Forces and potentials from energy bounds for ¹Σ⁺ and ³Σ⁺ in two electrons on three charges 2/3 (line with spacings R and 3R/2, R = 2 bohr)

Two electrons move in the continuum around fixed point charges: X(1), X(2) and X(3) lie on a line in that order, with spacings R and 3R/2, where R = 2. In atomic units Ĥ = h₁ + h₂ + 1/r₁₂, with h = −∇²/2 − (2/3)/r_X(1) − (2/3)/r_X(2) − (2/3)/r_X(3). Energies omit the Coulomb energy among the centres, (4/9)/2 + (4/9)/3 + (4/9)/5 ≈ 0.459. The point group is C∞v, of whose rotations about the z axis only multiples of 45° are used to sort the states. In each of the sectors ¹Σ⁺ (totally symmetric) and ³Σ⁺, the levels are E₀ ≤ E₁ ≤ …, with each multiplet counted once. What does an enclosure of E₀ prove about the exact state?

Bounds are rounded outwards (lower ones and ρ down, upper ones up), and the factor 2λ + 2c − s is rounded up. Relative widths come from the printed numbers.

Certified lower bounds on the levels of h include −0.7687 (1σ), −0.5469 (2σ), −0.3477 (3σ) and −0.2667 (4σ). Their sums bound the levels of Ĥ, as the repulsion is positive. Bazley's projection, 1/r₁₂ ≥ (Q r₁₂ Q)⁻¹ with Q spanned by the pairs of 43 orbitals, restores part of it:

sector | some low configurations without repulsion | Bazley's E₀ ≥ | Bazley's E₁ ≥
¹Σ⁺ | (1σ)² −1.5374, 1σ 2σ −1.3156, 1σ 3σ −1.1164 | −1.1414 | −0.9701
³Σ⁺ | 1σ 2σ −1.3156, 1σ 3σ −1.1164, 1σ 4σ −1.0354 | −1.0654 | −0.8879

A normalized ψ of K correlated Gaussians has λ = ⟨Ĥ⟩ and r = (Ĥ − λ)ψ. Even with half its kinetic energy, h is certified to stay above −1.07. So with T the electrons' kinetic energy and any s > 0, Ĥ + c ≥ (T + s)/2 for c = 2.14 + s/2. Given ρ ≤ E₁ and μ ≥ ⟨r|(Ĥ + c)⁻¹|r⟩, the weighted Temple inequality bounds λ − E₀ by ε = μ(ρ + c)/(ρ − λ). Where Bazley's bound on E₀ is closer, ε is the distance to that. The part χ of ψ orthogonal to the exact state lies above ρ and has ⟨χ|Ĥ − E₀|χ⟩ ≤ ε, so ‖χ‖² ≤ b = ε/(ρ − λ) and ⟨χ|T|χ⟩ ≤ τ = 2ε + (2λ + 2c − s)b. By hydrogen's inequality ⟨χ|1/r|χ⟩ ≤ ‖χ‖‖∇χ‖, its 1/r₁₂ is at most √(bτ), and its Σ1/r over both electrons twice that. For an operator A ≥ 0, √⟨A⟩ obeys the triangle inequality, so the exact mean lies between the two values (√⟨ψ|A|ψ⟩ ± √⟨χ|A|χ⟩)², once the larger is divided by 1 − b. Each step is rounded outwards, with μ covering the rounding of λ, and each ± has one more unit in its last digit for the rounding of the root before it.

¹Σ⁺ has ρ = −0.971, s = 0.5 and c = 2.39. Some smaller bases give:

K | λ | μ | ε | b | τ | √(T in ψ) ± √τ | exact T
32 | −1.1345 | 0.00125 | 0.0069 | 0.0423 | 0.0993 | 0.727 ± 0.317 | [0.16, 1.14]
64 | −1.13496 | 0.000156 | 0.00136 | 0.00830 | 0.0195 | 0.728 ± 0.141 | [0.34, 0.77]
128 | −1.135018 | 1.56×10⁻⁵ | 0.000135 | 0.000824 | 0.00193 | 0.7280 ± 0.0441 | [0.46, 0.60]

At K = 256 (42 s), λ = −1.1350232 and μ = 1.58×10⁻⁶. Rounding up, ε = 0.0000137, b = 0.0000137/0.1640232 = 8.36×10⁻⁵, τ = 2·0.0000137 + 2.01·8.36×10⁻⁵ = 0.000196 and √(bτ) = 0.000129.

A | mean in ψ | its root ± √(bound in χ) | exact mean | relative width
T | 0.53004 | 0.7280 ± 0.0141 | [0.509, 0.551] | 7.9%
1/r₁₂ | 0.31316 | 0.5596 ± 0.0115 | [0.300, 0.327] | 8.6%
Σ1/r_X(1) | 0.99889 | 0.9994 ± 0.0162 | [0.966, 1.032] | 6.6%
Σ1/r_X(2) | 1.16653 | 1.0801 ± 0.0162 | [1.131, 1.202] | 6.1%
Σ1/r_X(3) | 0.80192 | 0.8955 ± 0.0162 | [0.773, 0.832] | 7.4%

³Σ⁺ has ρ = −0.888, s = 0.5 and c = 2.39. Some smaller bases give:

K | λ | μ | ε | b | τ | √(T in ψ) ± √τ | exact T
32 | −1.06352 | 0.000925 | 0.00188 | 0.0108 | 0.0271 | 0.802 ± 0.166 | [0.40, 0.95]
64 | −1.063863 | 0.000113 | 0.000966 | 0.00550 | 0.0139 | 0.802 ± 0.119 | [0.46, 0.86]
128 | −1.0639020 | 1.07×10⁻⁵ | 0.0000914 | 0.000520 | 0.00131 | 0.8023 ± 0.0363 | [0.58, 0.71]

At K = 256 (36 s), λ = −1.06390554 and μ = 1.14×10⁻⁶. Rounding up, ε = 0.00000974, b = 0.00000974/0.17590554 = 5.54×10⁻⁵, τ = 2·0.00000974 + 2.16·5.54×10⁻⁵ = 0.000140 and √(bτ) = 8.81×10⁻⁵.

A | mean in ψ | its root ± √(bound in χ) | exact mean | relative width
T | 0.64370 | 0.8023 ± 0.0120 | [0.624, 0.664] | 6.2%
1/r₁₂ | 0.231761 | 0.48142 ± 0.00940 | [0.222, 0.241] | 8.2%
Σ1/r_X(1) | 0.97205 | 0.9859 ± 0.0134 | [0.945, 0.999] | 5.6%
Σ1/r_X(2) | 1.00015 | 1.0001 ± 0.0134 | [0.973, 1.028] | 5.5%
Σ1/r_X(3) | 0.93686 | 0.9679 ± 0.0134 | [0.911, 0.964] | 5.7%

The total energy E is E₀ ∈ [λ − ε, λ] plus the centres' own [0.4592, 0.4593]. The virial theorem gives the force on a uniform stretch, −R dE/dR = E + ⟨T⟩:

state | E | E + ⟨T⟩ | dE/dR | the frame tends to
¹Σ⁺ | [−0.6759, −0.6757] | [−0.1669, −0.1247] | [0.062, 0.084] | shrink
³Σ⁺ | [−0.6048, −0.6046] | [0.0192, 0.0594] | [−0.030, −0.009] | expand

The exact means are ordered (with overlapping ones in braces) as follows.
T: ¹Σ⁺ < ³Σ⁺
1/r₁₂: ³Σ⁺ < ¹Σ⁺
Σ1/r_X(1): {³Σ⁺, ¹Σ⁺}
Σ1/r_X(2): ³Σ⁺ < ¹Σ⁺
Σ1/r_X(3): ¹Σ⁺ < ³Σ⁺